Is there a complete gap above band 1 of a face-centred cubic lattice with space group Fm3̄m?

An atom in the infinite continuum has H = −∇² + V with

V = 5 cos x cos y cos z − 1.5 (cos 3x cos y cos z + cyclic).

Lengths are in units of a/2π and energies of (2πħ/a)²/2m, for a cube of side a. Reciprocal vectors G = (h, j, l) have integer entries that are all even or all odd, and |G|² = h² + j² + l². Bound Δ = min E₂(k) − max E₁(k), over the whole Brillouin zone of the primitive cell. “+ cyclic” adds the two images, under x → y → z → x, of all the terms before it in its sum.

Bounds are rounded outwards (lower ones down, upper ones up), and squared distances are rounded up. Percentages and bounds on Δ come from the printed numbers, unless marked “before rounding” or “by slope”.

Term by term V ≥ −(5×1 + 1.5×3) = −9.5, and subdividing the cell proves V ≥ v = −3.59. Treated as separate oscillators (uncertified), the wells give no gap above band 1, to the digits shown.

well at (in units of π) | per primitive cell | V | curvatures κ | quanta √(2κ) | lowest level
(0.21, 0.21, 0.79) | 8 | −3.58 | 4.46, 4.46, 11.1 | 2.99, 2.99, 4.71 | 1.77
(0, 0, 0) | 1 | 0.50 | 11.5, 11.5, 11.5 | 4.80, 4.80, 4.80 | 7.70

Symmetry and time reversal leave 1/48 of the zone, a polyhedron with corners Γ = (0, 0, 0), L = (1/2, 1/2, 1/2), X = (1, 0, 0), U = (1, 1/4, 1/4), K = (3/4, 3/4, 0) and W = (1, 1/2, 0), where |k|² ≤ 5/4. Plane waves up to a cutoff give upper bounds. On the rest H(k) ≥ d(G) = (|G| − |k|max)² − 3.59. If every d exceeds 1.6, subtracting Σ V|G⟩⟨G|V/(d − 1.6) over them (Schur) gives a lower matrix, whose levels below 1.6 are lower bounds at every k. Where a coarse search puts the edges, the two matrices give:

G² up to | waves | least d | E₁ at W | E₂ at X
8 | 27 | (√11 − 1.12)² − 3.59 ≈ 1.2 | ≤ −0.50, no lower bound | ≤ 0.74, no lower bound
16 | 65 | (√19 − 1.12)² − 3.59 ≈ 6.9 | [−0.618, −0.567] | [0.418, 0.457]
27 | 169 | (√32 − 1.12)² − 3.59 ≈ 17.0 | [−0.59016, −0.58948] | [0.4395, 0.4415]

With 169 waves, the symmetry points and corners show that Δ ≤ 0.45 + 0.6 = 1.05:

k | levels for V = 0 | E₁ | E₂
Γ | 0, 3 (×8) | [−0.98, −0.97] | [1.52, 1.53]
L | 3/4 (×2) | [−0.71, −0.70] | [0.45, 0.46]
X | 1 (×2) | [−0.60, −0.59] | [0.43, 0.45]
W | 5/4 (×4) | [−0.60, −0.58] | [0.65, 0.66]
U | 9/8 (×3) | [−0.61, −0.60] | [0.54, 0.56]

In between, use that H(k) − |k|² is affine in k. Cut the domain into eight cells and freeze the lowest state of each centre. Its energy is at least E₁ and convex in k, so the corners prove E₁ ≤ −0.35, as the worst cell keeps the better bound that the same test gave on a larger cell, from which it was cut:

corners (worst 6 cells) | top Ritz value there | bound kept from a larger cell
Γ, X, U, (1/2, 1/4, 0) | −0.71, −0.37, −0.30, −0.77 | −0.35 on Γ, X, U, W
(1/2, 1/8, 1/8), L, U, (1/2, 1/4, 0) | −0.74, −0.57, −0.39, −0.72 | –
(3/8, 3/8, 0), L, K, (1/2, 1/4, 0) | −0.75, −0.56, −0.40, −0.72 | –
(1/2, 1/4, 0), L, K, W | −0.62, −0.55, −0.50, −0.43 | –
(1/2, 1/4, 0), L, U, W | −0.62, −0.56, −0.49, −0.43 | –
Γ, L, (1/2, 1/8, 1/8), (1/2, 1/4, 0) | −0.86, −0.46, −0.79, −0.77 | –

For E₂, cut the domain afresh, and in each cell add to the lower matrix a large multiple of the projector on the centre's lowest state. That has rank one, so the least eigenvalue μ is still at most E₂. For any point c, μ − |k − c|² is concave in k, so its least value at the corners bounds the whole cell. With rounded entries this gives E₂ ≥ 0.26, as the worst cell keeps the better bound that the same test gave on a larger cell, from which it was cut:

corners (worst 6 cells) | μ there | c | squared distance to c | least difference | bound kept from a larger cell
Γ, L, (3/8, 3/8, 0), (1/2, 1/4, 0) | 1.43, 0.23, 0.86, 0.82 | L | 0.75, 0, 0.29, 0.32 | 0.23 | 0.27 on Γ, L, K, (1/2, 1/4, 0)
(1/2, 1/8, 1/8), L, U, (1/2, 1/4, 0) | 0.80, 0.37, 0.36, 0.80 | (0.76, 0.37, 0.37) | 0.19, 0.11, 0.09, 0.22 | 0.26 | –
(1/4, 1/4, 1/4), L, (1/2, 1/8, 1/8), (1/2, 1/4, 0) | 0.88, 0.30, 0.85, 0.83 | L | 0.19, 0, 0.29, 0.32 | 0.30 | –
Γ, X, U, W | 1.12, 0.32, 0.41, 0.49 | (0.9, 0.08, 0) | 0.82, 0.02, 0.11, 0.19 | 0.30 | –
(1/2, 1/4, 0), L, U, W | 0.69, 0.43, 0.45, 0.52 | (0.74, 0.44, 0.33) | 0.21, 0.10, 0.12, 0.19 | 0.33 | –
(3/8, 3/8, 0), L, K, (1/2, 1/4, 0) | 0.82, 0.37, 0.52, 0.80 | (0.57, 0.57, 0.35) | 0.20, 0.04, 0.19, 0.23 | 0.33 | –

Conversely, E₁ ≥ −0.59016 at W and E₂ ≤ 0.4415 at X, so Δ ≤ 1.03166. The slack is the distance to that, as a share of its size. Now bisect the worst cell repeatedly, each half keeping its parent's bound if that is better. Here the corner values and distances aren't rounded. For comparison, the last column uses only that √(E + 3.59) has slope at most 1 in k, with at least as many cells.

cells | max E₁ ≤ | min E₂ ≥ | Δ ≥ | slack | time | Δ ≥, by slope
3 + 3 | −0.30 | 0.26 | 0.56 | 46% | 72 ms | −4.57
8 + 8 | −0.35 | 0.27 | 0.62 | 40% | 0.3 s | −2.91
40 + 40 | −0.49 | 0.40 | 0.89 | 14% | 1.6 s | −1.02
200 + 200 | −0.579 | 0.439 | 1.018 | 1.3% | 6.3 s | 0.02
800 + 200 | −0.5893 | 0.4395 | 1.0288 | 0.28% | 11 s | 0.48

So 1.0288 ≤ Δ ≤ 1.03166, and the gap is complete. Before rounding, the cutoff's uncertainty in the two levels behind the upper bound makes up 93% of this interval. The cells that could still hold the edges are too spread out to locate them.

The same proof at other depths gives:

V scaled by | max E₁ | min E₂ | Δ
0.25 | [0.88, 0.89] | [0.84, 0.85] | [−0.05, −0.03]
0.5 | [0.43, 0.45] | [0.81, 0.82] | [0.36, 0.39]
0.75 | [−0.07, −0.05] | [0.68, 0.69] | [0.73, 0.76]
1 | [−0.59016, −0.5893] | [0.4395, 0.4415] | [1.0288, 1.03166]

The gap opens between 0.25 and 0.5 times this depth.